Classical Heisenberg spins on the trellis lattice, with J₁, J₂, J₂′ and J₄

The infinite trellis lattice has sites (0,0), (0,1), repeated with periods (2,0) and (1,2), with metric R² = x² + 3y². Each site has a classical unit vector S in three dimensions, and H = Σ J Sᵢ·Sⱼ, counting each pair once, with couplings labelled by symmetry class.

class | R² | example | pairs per site
1 | 3 | (0,0) to (0,1) | 1/2
2 | 4 | (1,−1) to (0,0) | 1
2′ | 4 | (0,0) to (2,0) | 1
4 | 12 | (3,−1) to (0,0) | 1

Bound the ground-state energy per site, E₀, for (J₁, J₂, J₂′, J₄) = (−5, 3, −1, −2), (8, −6, 3, 3), (5, −1, 3, 1) and (−10, −5, −7, 2).

Decimal bounds are rounded outwards (lower ones down, upper ones up). The field that saturates the spins is rounded up, and gaps come from the printed bounds.

The Luttinger–Tisza method relaxes |S| = 1 on every site to ⟨|S|²⟩ = 1 on average. The energy is then a quadratic form in Fourier modes, so E₀ ≥ min λ(k), where λ is the lowest eigenvalue of Λ = ½ Σ J e^(ik·r), summed over the separations r from one sublattice to another. Here k·r = ux + vy, and the sublattices are those of (0,0) and (0,1). The nonzero upper entries are
Λ₁₁ = Λ₂₂ = J₂′ cos 2u
Λ₁₂ = (1/2)J₁ e^(iv) + (1/2)J₂(e^(i(u−v)) + e^(i(−u−v))) + (1/2)J₄(e^(i(3u−v)) + e^(i(−3u−v)))

Symmetric points of the zone, with some exact eigenvalues, are:
k₁ = (0°, 0°): (2J₂′ − J₁ − 2J₂ − 2J₄)/2, (J₁ + 2J₂ + 2J₂′ + 2J₄)/2
k₂ = (0°, 90°): (J₁ − 2J₂ + 2J₂′ − 2J₄)/2, (2J₂ + 2J₂′ + 2J₄ − J₁)/2
k₃ = (90°, 45°): (−J₁ − 2J₂′)/2, (J₁ − 2J₂′)/2

For (−5, 3, −1, −2), in terms of each class's mean C = ⟨Sᵢ·Sⱼ⟩, the energy per site is E = −(5/2)C₁ + 3C₂ − C₂′ − 2C₄ ≥ −17/2. A squared sum of the spins a, b, c, … of a cluster is never negative, and averaging it over the cluster's symmetry images constrains these means. Brackets give the classes of its pairs. Elaborate squares can do better than simple ones, but are listed only where they match the best bound from λ.
On the equilateral triangle a (1,−1), b (0,0), c (2,0) [ab, ac in class 2; bc in 2′], L₁ = ⟨|a + b + c|²⟩ = 3 + 4C₂ + 2C₂′ ≥ 0.
On the triangle a (1,−1), b (−2,0), c (0,0) [ac in 2; bc in 2′; ab in 4], L₂ = ⟨|a − b + c|²⟩ = 3 + 2C₂ − 2C₂′ − 2C₄ ≥ 0.
On the sites of L₂, ⟨|2a − b + c|²⟩ = 6 + 4C₂ − 2C₂′ − 4C₄, so L₃ = 3 + 2C₂ − C₂′ − 2C₄ ≥ 0. So E + 25/4 = (1/4)L₁ + (1/2)L₂ + (1/2)L₃ + (5/2)(1 − C₁) ≥ 0.
In floating point, λ = −5/2, −9/2, −3/2 at the symmetric points. The least found is −6.0360, at k = (45.5°, 90°). A grid of N steps along each reciprocal period misses at most B(2π/N)²/8, where B sums bounds on Λ's second derivatives in those phases. With B = 275/32, the grids N = 8, 64, 8192 (refined only where needed, in interval arithmetic) have the least λ = −6.0355, −6.0355, −6.0360, and so prove E₀ ≥ −6.70, −6.0459, −6.0361, in 0.2 s.
Coplanar spins at azimuth k·r + φ on the site at r (one φ for each sublattice), with k = (45.5°, 90°), φ = (0°, −90°), all at polar angle 90° (as whenever none is given), have C = (1, −0.7009, −0.0175, 0.7254) and E ≤ −6.0360. So −6.0361 ≤ E₀ ≤ −6.0360. Relative to the size of the upper bound, the gaps were 41% (bonds), 3.5% (squares) and 0.0017% (Luttinger–Tisza, all from the grid and rounding). The lower bound used only ⟨|S|²⟩ = 1, so it holds for every mode. The uniform mode has eigenvalue −5/2, so at magnetization M, E ≥ −6.0361 + 3.5361M², and a field h ≥ 7.08, which adds −hM, saturates the spins.

For (8, −6, 3, 3), E = 4C₁ − 6C₂ + 3C₂′ + 3C₄ ≥ −16.
On the sites of L₁, L₄ = ⟨|b + c − a|²⟩ = 3 − 4C₂ + 2C₂′ ≥ 0. So E + 23/2 = (3/2)L₄ + 4(1 + C₁) + 3(1 + C₄) ≥ 0.
Here λ = 2, −4, −7 at the symmetric points. The least found is −23/2, at k = (60°, 90°).
Coplanar spins with k = (120°, 0°), φ = (0°, 180°) have C = (−1, 1/2, −1/2, −1) and E = −23/2. So E₀ = −23/2. The gaps were 39% (bonds) and 0 (squares).

For (5, −1, 3, 1), E = (5/2)C₁ − C₂ + 3C₂′ + C₄ ≥ −15/2.
On the rhombus a (−1,−1), b (1,−1), c (0,0), d (2,0) [ac, bc, bd in 2; ab, cd in 2′; ad in 4], ⟨|c + d − a − b|²⟩ = 4 − 6C₂ + 4C₂′ − 2C₄, so L₅ = 2 − 3C₂ + 2C₂′ − C₄ ≥ 0.
On the sites of L₂, ⟨|a + 2b + c|²⟩ = 6 + 2C₂ + 4C₂′ + 4C₄, so L₆ = 3 + C₂ + 2C₂′ + 2C₄ ≥ 0. So E + 63/10 = (3/5)L₅ + (4/5)L₆ + (5/2)(1 + C₁) + (1/5)(1 + C₂′) ≥ 0.
Here λ = 1/2, 1/2, −11/2 at the symmetric points. The least found is −6.0642, at k = (74.7°, 90°). With B = 221/32, the grids N = 8, 64, 8192 have the least λ = −5.8620, −6.0595, −6.0642, and so prove E₀ ≥ −6.40, −6.0679, −6.0643.
Coplanar spins with k = (105.3°, 180°), φ = (0°, 0°) have C = (−1, 0.26387, −0.86074, −0.71813) and E ≤ −6.0642. So −6.0643 ≤ E₀ ≤ −6.0642. The gaps were 24% (bonds), 3.9% (squares) and 0.0016% (Luttinger–Tisza, all from the grid and rounding).

For (−10, −5, −7, 2), E = −5C₁ − 5C₂ − 7C₂′ + 2C₄ ≥ −19.
On the sites of L₂, ⟨|2c − a − b|²⟩ = 6 − 4C₂ − 4C₂′ + 2C₄, so L₇ = 3 − 2C₂ − 2C₂′ + C₄ ≥ 0. So E + 15 = 2L₇ + 5(1 − C₁) + (1 − C₂) + 3(1 − C₂′) ≥ 0.
Here λ = −15, −9, 2 at the symmetric points. The least found is −15, at k₁.
Collinear spins with k = (0°, 0°), φ = (0°, 0°) have C = (1, 1, 1, 1) and E = −15. So E₀ = −15. The gaps were 27% (bonds) and 0 (squares).